Which solvable potential comes closest to a Gaussian shell?

In the continuum in three dimensions, H = −∇² + V(r) (ħ = 1, mass ½), with V(r) = −2e^(−(r − 2)²). With n radial nodes, bound the levels (n = 0, ℓ = 0) and (n = 0, ℓ = 1) by pointwise comparison with solvable potentials. Errors, in brackets, are relative to the binding energy.

Bounds are rounded outwards (lower ones down, upper ones up). Errors and the gap come from the printed numbers.

Let U be V plus the centrifugal term. If U − W ≥ c everywhere, min–max puts each level above c plus W's level, and U − W ≤ c puts it below. Each c is proved in interval arithmetic, for rounded parameters. Only some of the forms tried are listed. On each side the last is the best, leaving aside any that barely improves on a simpler one. Errors are measured from the middle of the node count's interval.

For n = 0, ℓ = 0, U = −2e^(−(r − 2)²), and a validated node count gives −0.8882 < E < −0.8881.
- The Morse form, W = α²b²(e^(−2α(r − s)) − 2e^(−α(r − s))), has the level −α²(b − n − ½)² if b > n + ½, on the whole line, which only lowers it. With α = 0.43, s = 1.6 and b = 3.33: W = 2.05033761[e^(−0.86(r − 1.6)) − 2e^(−0.43(r − 1.6))] and U − W ≥ −0.0086, tightest at r ≈ 0, 2.1 and ∞. Adding −(0.43·2.83)² ≈ −1.4808 gives E ≥ −1.490 (68%).
- The Kratzer form, W = s(s − 1)/r² − b/r, has the level −b²/(2n + 2s)². With s = 5.91 and b = 31.1: W = 29.0181/r² − 31.1/r and U − W ≤ 6.4256, tightest at r ≈ 1.7 and 3.1. Adding −(31.1/11.82)² ≈ −6.9229 gives E ≤ −0.497 (44%).
- The pseudoharmonic form, W = s(s − 1)/r² + b²r², has the level b(4n + 2s + 1). With s = 2.67 and b = 0.587: W = 4.4589/r² + 0.344569r² and U − W ≤ −4.3143, tightest at r ≈ 1.5 and 2.9. Adding 0.587·6.34 ≈ 3.7216 gives E ≤ −0.592 (33%).
The gap is 101%. This is how far the two best curves lie from U:
r | 0.75 | 1.4 | 2.1 | 3 | 4
probability inside r | 2% | 15% | 48% | 86% | 98%
Morse, below | 1.24 | 0.65 | 0.002 | 0.90 | 1.17
pseudoharmonic, above | 4.23 | 0.03 | 0.20 | 0.02 | 1.51

For n = 0, ℓ = 1, U = −2e^(−(r − 2)²) + 2/r², and a validated node count gives −0.3493 < E < −0.3492.
- Morse, with α = 0.87, s = 1.89 and b = 1.45: W = 1.59138225[e^(−1.74(r − 1.89)) − 2e^(−0.87(r − 1.89))] and U − W ≥ −0.0078, tightest at r ≈ 0.64, 2.2 and ∞. Adding −(0.87·0.95)² ≈ −0.6831 gives E ≥ −0.691 (98%).
- The Pöschl–Teller form, W = α²s(s − 1)/sinh²(αr) − α²b(b + 1) sech²(αr), has the level −α²(b − s − 2n)² if b > s + 2n. With α = 0.35, s = 3.85 and b = 8.38: W = 1.34413125/sinh²(0.35r) − 9.629039 sech²(0.35r) and U − W ≤ 2.3757, tightest at r ≈ 1.7 and 3.0. Adding −(0.35·4.53)² ≈ −2.5138 gives E ≤ −0.138 (60%).

By these comparisons, the step from (n = 0, ℓ = 0) up to (n = 0, ℓ = 1) is at most 1.4.